Inner projections for two electrons on a 3-sphere

Two electrons on the surface of a 3-sphere in ℝ⁴ have H = −½(∇₁² + ∇₂²) + V, with V = 8/r along the chord r, for unit radius. For a radius of 8 bohr the energy is E/64 hartree. E is the lowest level of symmetry ³P°, whose states are functions of r times z₁ − z₂.

Bounds are rounded outwards (lower ones down, upper ones up). Gaps come from the printed numbers.

Write the state as f(r) times the free state with orbital momenta 0 and 1. On f, H = 3/2 + K + V, and means ⟨…⟩ have the weight r⁴(4 − r²)^(1/2) on [0, 2]. Here Krᵏ = ¼k(k + 6) rᵏ − k(k + 3) rᵏ⁻², so Kr = −4/r + (7/4)r and Kr² = −10 + 4r². Its levels are 0, 4, 10, 18, … ⟨Krᵏ⟩ = 0 and ⟨r⟩ = μ = (512/105)/π ≈ 1.552140 give ⟨r⁻¹⟩ = (7/16)μ, ⟨r²⟩ = 5/2, ⟨r³⟩ = (8/3)μ, ⟨r⁴⟩ = 7 and ⟨r⁵⟩ = (256/33)μ.

Schwarz's inequality gives V ≥ |g⟩⟨g|/⟨g²/V⟩ for any g. Choosing g = (K − ε)f makes this weaker repulsion solvable: it lifts as many of K's levels above ε as the quadratic form G = ⟨fg⟩ + ⟨g²/V⟩ has negative directions. Try f = 1 + 2r, with Kf = −8/r + (7/2)r and 1/V = r/8:
⟨f²⟩ = ⟨1 + 4r + 4r²⟩ = 1 + 4μ + 10 = 11 + 4μ
⟨f Kf⟩ = ⟨−8/r − 16 + (7/2)r + 7r²⟩ = −(7/2)μ − 16 + (7/2)μ + 35/2 = 3/2
⟨rf²⟩ = ⟨r + 4r² + 4r³⟩ = μ + 10 + (32/3)μ = 10 + (35/3)μ
⟨rf Kf⟩ = ⟨−8 − 16r + (7/2)r² + 7r³⟩ = −8 − 16μ + 35/4 + (56/3)μ = 3/4 + (8/3)μ
⟨r(Kf)²⟩ = ⟨64/r − 56r + (49/4)r³⟩ = 28μ − 56μ + (98/3)μ = (14/3)μ.
So G ≈ 2.4054 − 18.431ε + 3.5135ε², negative from 0.134 to 5.112. K's next level is 4, so this proves only E − 3/2 ≥ 4. This f has the exact cusp, so (K + V)f = 16 + (7/2)r, with mean 5.14866 and variance 0.249. Temple's bound would need a mean below the free level 4.

At ε = 5.104, two levels must be lifted:
f = 1 + 0.26r − 0.53r²
g = −1.04/r + 0.196 − 0.87204r + 0.58512r²
⟨fg⟩ ≈ −0.1914
⟨g²/V⟩ ≈ 0.04754;
f = 1 + 1.5r + 1.3r²
g = −6/r − 18.104 − 5.031r − 1.4352r²
⟨fg⟩ ≈ ⟨−6/r − 27.104 − 39.987r − 32.5169r² − 8.6931r³ − 1.86576r⁴⟩ ≈ −223.577
⟨g²/V⟩ ≈ ⟨4.5/r + 27.156 + 48.5159r + 24.9231r² + 9.65959r³ + 1.80512r⁴ + 0.257475r⁵⟩ ≈ 223.540.
G ≈ [[−0.14386, 0.000757], [0.000757, −0.037]] is negative definite, so E − 3/2 ≥ 5.104. Bazley's projection on 1, 2, 4, 8 and 16 of K's eigenfunctions gives 4.000, 5.10402, 5.10465, 5.104802 and 5.1048178.

Building f from the first n of 1, r, r², …, with Rayleigh–Ritz in the same, encloses E − 3/2. Gaps are relative to V's shift of this level, about 5.10.
n | lower | upper | gap | time
2 | 5.097 | 5.112 | 0.29% | 10 ms
3 | 5.104809 | 5.104826 | 0.00033% | 10 ms
4 | 5.104819190 | 5.104819213 | 4.5×10⁻⁷% | 10 ms
So 6.604819190 ≤ E ≤ 6.604819213.